Casimir inequalities for the spin-2 Heisenberg chain of linear tetramers

Each cell n ∈ ℤ has spins aₙ, bₙ, cₙ and dₙ of length 2 (ħ = 1), and

H = Σₙ [2 (aₙ·bₙ + cₙ·dₙ) + 4 bₙ·cₙ + 3 dₙ·aₙ₊₁].

Bound the ground-state energy per cell, e, in exact rationals by adding angular momenta.

Bounds and percentage ranges are rounded outwards (lower ends down, upper ends up), but a fraction's decimal after ≈ is rounded to the nearest. The gap and percentages come from the printed bounds.

Averaged over n, let x = ⟨aₙ·bₙ + cₙ·dₙ⟩/2, y = ⟨bₙ·cₙ⟩ and z = ⟨dₙ·aₙ₊₁⟩, so that e = 4x + 4y + 3z. A block here is two groups of spins, with one coupling inside each and one between them. The pairs in a group of total length A add up to [A(A + 1) − Σs(s + 1)]/2, and groups of lengths A ≥ B have a scalar product in [−B(A + 1), AB]. A block's lowest level, averaged over its images under the lattice's symmetries, is a linear inequality on the means, and a linear program combines these.

Single bonds give x ≥ −6, y ≥ −6 and z ≥ −6, so e ≥ −24 − 24 − 18 = −66.

Blocks of three spins:
- b₁·(a₁ + c₁) ≥ −2×(4 + 1), so x + y ≥ −10 (the last optimum had −12).
- d₁·(c₁ + a₂) ≥ −2×(4 + 1), so x + z ≥ −10 (was −12).
Then e = (x + y) + 3(x + z) + 3y ≥ −10 − 30 − 18 = −58. An optimal point is x = −4, y = −6, z = −6. Such blocks of four, five or six gain nothing in x, y and z alone.

All two-group blocks of up to six among seven consecutive spins (ordered a₁, b₁, c₁, d₁, a₂, …), with 15 unknowns, stay at −58.

From above, take products of blocks in which two groups at full length are coupled to their least total spin. The projection theorem gives the moments, and a bond between blocks has their product. Periods of 1 and 2 cells were searched.
- Single spins, repeated every cell: point a₁, c₁ up and b₁, d₁ down. Then x = −4, y = −4 and z = −4, so e ≤ −44.
- Pairs: nothing lower was found.
- Up to five spins, repeated every two cells: couple a₁ + c₁ (spin 4) with b₁ to total spin 2, pointing up, so that, for example, ⟨a₁·b₁⟩ = −5, ⟨aᶻ₁⟩ = 5/3 and ⟨bᶻ₁⟩ = −4/3; couple d₁ + b₂ + d₂ (spin 6) with a₂ + c₂ (spin 4) to total spin 2, pointing down, so that, for example, ⟨d₁·a₂⟩ = −14/3, ⟨dᶻ₁⟩ = −14/9 and ⟨aᶻ₂⟩ = 4/3. Then x = (−5 − 2×14/3 − 70/27)/4 = −457/108, y = (−5 − 14/3)/2 = −29/6 and z = (−14/3 − 70/27)/2 = −98/27, so e ≤ −1273/27 ≈ −47.1481.

Numerically, weighted clusters of 6 spins certify e ≥ −54.141 (0.08 s for the best cluster tried), and a matrix-product state of bond dimension 32 certifies e ≤ −53.084 (1 s). The gap between the rational bounds −58 and −1273/27 is 10.85, about 20% of |e| ≈ 53.084. By the numerical bounds, the rational lower bound's own error is 35 to 46% of that gap.

The matrix-product state has x = −4.2094, y = −5.2140 and z = −5.1302 (uncertified). Its excess over −58 is the sum of each inequality's slack times its multiplier:

inequality | slack | multiplier | product
x + y ≥ −10 | 0.5766 | 1 | 0.5766
x + z ≥ −10 | 0.6604 | 3 | 1.9812
y ≥ −6 | 0.7860 | 3 | 2.3580

These products, from the rounded means, add up to 4.9158.